Forces and potentials from energy bounds for ¹Σ⁺ and ³Σ⁺ in two electrons on charges 5/2 and 2 at R = 2 bohr

Two electrons move in the continuum around fixed point charges: X(1) and X(2) are a distance R apart, where R = 2. In atomic units Ĥ = h₁ + h₂ + 1/r₁₂, with h = −∇²/2 − (5/2)/r_X(1) − 2/r_X(2). Energies omit the Coulomb energy among the centres, 5/2 = 2.5. The point group is C∞v, of whose rotations about the z axis only multiples of 45° are used to sort the states. In each of the sectors ¹Σ⁺ (totally symmetric) and ³Σ⁺, the levels are E₀ ≤ E₁ ≤ …, with each multiplet counted once. What does an enclosure of E₀ prove about the exact state?

Bounds are rounded outwards (lower ones and ρ down, upper ones up), and the factor 2λ + 2c − s is rounded up. Relative widths come from the printed numbers.

Certified lower bounds on the levels of h include −4.156 (1σ), −3.221 (2σ), −1.506 (3σ) and −1.437 (4σ). Their sums bound the levels of Ĥ, as the repulsion is positive. Bazley's projection, 1/r₁₂ ≥ (Q r₁₂ Q)⁻¹ with Q spanned by the pairs of 37 orbitals, restores part of it:

sector | some low configurations without repulsion | Bazley's E₀ ≥ | Bazley's E₁ ≥
¹Σ⁺ | (1σ)² −8.312, 1σ 2σ −7.377, (2σ)² −6.442 | −7.153 | −6.661
³Σ⁺ | 1σ 2σ −7.377, 1σ 3σ −5.662, 1σ 4σ −5.593 | −6.863 | −5.148

A normalized ψ of K correlated Gaussians has λ = ⟨Ĥ⟩ and r = (Ĥ − λ)ψ. Even with half its kinetic energy, h is certified to stay above −7.9. So with T the electrons' kinetic energy and any s > 0, Ĥ + c ≥ (T + s)/2 for c = 15.8 + s/2. Given ρ ≤ E₁ and μ ≥ ⟨r|(Ĥ + c)⁻¹|r⟩, the weighted Temple inequality bounds λ − E₀ by ε = μ(ρ + c)/(ρ − λ). Where Bazley's bound on E₀ is closer, ε is the distance to that. The part χ of ψ orthogonal to the exact state lies above ρ and has ⟨χ|Ĥ − E₀|χ⟩ ≤ ε, so ‖χ‖² ≤ b = ε/(ρ − λ) and ⟨χ|T|χ⟩ ≤ τ = 2ε + (2λ + 2c − s)b. By hydrogen's inequality ⟨χ|1/r|χ⟩ ≤ ‖χ‖‖∇χ‖, its 1/r₁₂ is at most √(bτ), and its Σ1/r over both electrons twice that. For an operator A ≥ 0, √⟨A⟩ obeys the triangle inequality, so the exact mean lies between the two values (√⟨ψ|A|ψ⟩ ± √⟨χ|A|χ⟩)², once the larger is divided by 1 − b. Each step is rounded outwards, with μ covering the rounding of λ, and each ± has one more unit in its last digit for the rounding of the root before it.

¹Σ⁺ has ρ = −6.661, s = 5 and c = 18.3. Some smaller bases give:

K | λ | μ | ε | b | τ | √(T in ψ) ± √τ | exact T
64 | −7.09720 | 0.000264 | 0.00705 | 0.0162 | 0.297 | 2.148 ± 0.546 | [2.5, 7.4]
128 | −7.097310 | 1.62×10⁻⁵ | 0.000433 | 0.000993 | 0.0182 | 2.148 ± 0.136 | [4.0, 5.3]

At K = 256 (24 s), λ = −7.0973157 and μ = 2.17×10⁻⁶. Rounding up, ε = 0.0000579, b = 0.0000579/0.4363157 = 0.000133, τ = 2·0.0000579 + 17.41·0.000133 = 0.00244 and √(bτ) = 0.000570.

A | mean in ψ | its root ± √(bound in χ) | exact mean | relative width
T | 4.61331 | 2.1479 ± 0.0495 | [4.40, 4.83] | 9.3%
1/r₁₂ | 0.85892 | 0.9268 ± 0.0240 | [0.815, 0.905] | 10%
Σ1/r_X(1) | 3.56384 | 1.8878 ± 0.0339 | [3.43, 3.70] | 7.6%
Σ1/r_X(2) | 1.82997 | 1.3528 ± 0.0339 | [1.73, 1.93] | 11%

³Σ⁺ has ρ = −5.148, s = 5 and c = 18.3. Some smaller bases give:

K | λ | μ | ε | b | τ | √(T in ψ) ± √τ | exact T
32 | −6.85393 | 0.00104 | 0.00802 | 0.00471 | 0.101 | 2.302 ± 0.319 | [3.9, 7.0]
64 | −6.854332 | 7.67×10⁻⁵ | 0.000592 | 0.000347 | 0.00740 | 2.3024 ± 0.0862 | [4.91, 5.71]
128 | −6.8543617 | 5.22×10⁻⁶ | 0.0000403 | 2.37×10⁻⁵ | 0.000505 | 2.3024 ± 0.0226 | [5.19, 5.41]

At K = 256 (24 s), λ = −6.85436353 and μ = 6.75×10⁻⁷. Rounding up, ε = 0.00000521, b = 0.00000521/1.70636353 = 3.06×10⁻⁶, τ = 2·0.00000521 + 17.90·3.06×10⁻⁶ = 6.52×10⁻⁵ and √(bτ) = 1.42×10⁻⁵.

A | mean in ψ | its root ± √(bound in χ) | exact mean | relative width
T | 5.300959 | 2.30238 ± 0.00809 | [5.263, 5.339] | 1.4%
1/r₁₂ | 0.507831 | 0.71262 ± 0.00378 | [0.502, 0.514] | 2.4%
Σ1/r_X(1) | 3.036626 | 1.74259 ± 0.00534 | [3.018, 3.056] | 1.3%
Σ1/r_X(2) | 2.535794 | 1.59242 ± 0.00534 | [2.518, 2.553] | 1.4%

The total energy E is E₀ ∈ [λ − ε, λ] plus the centres' own 2.5. The virial theorem gives the force on a uniform stretch, −R dE/dR = E + ⟨T⟩:

state | E | E + ⟨T⟩ | dE/dR | the frame tends to
¹Σ⁺ | [−4.5974, −4.5973] | [−0.1974, 0.2327] | [−0.12, 0.10] | undecided
³Σ⁺ | [−4.3544, −4.3543] | [0.9086, 0.9847] | [−0.493, −0.454] | expand

The exact means are ordered as follows.
T: ¹Σ⁺ < ³Σ⁺
1/r₁₂: ³Σ⁺ < ¹Σ⁺
Σ1/r_X(1): ³Σ⁺ < ¹Σ⁺
Σ1/r_X(2): ¹Σ⁺ < ³Σ⁺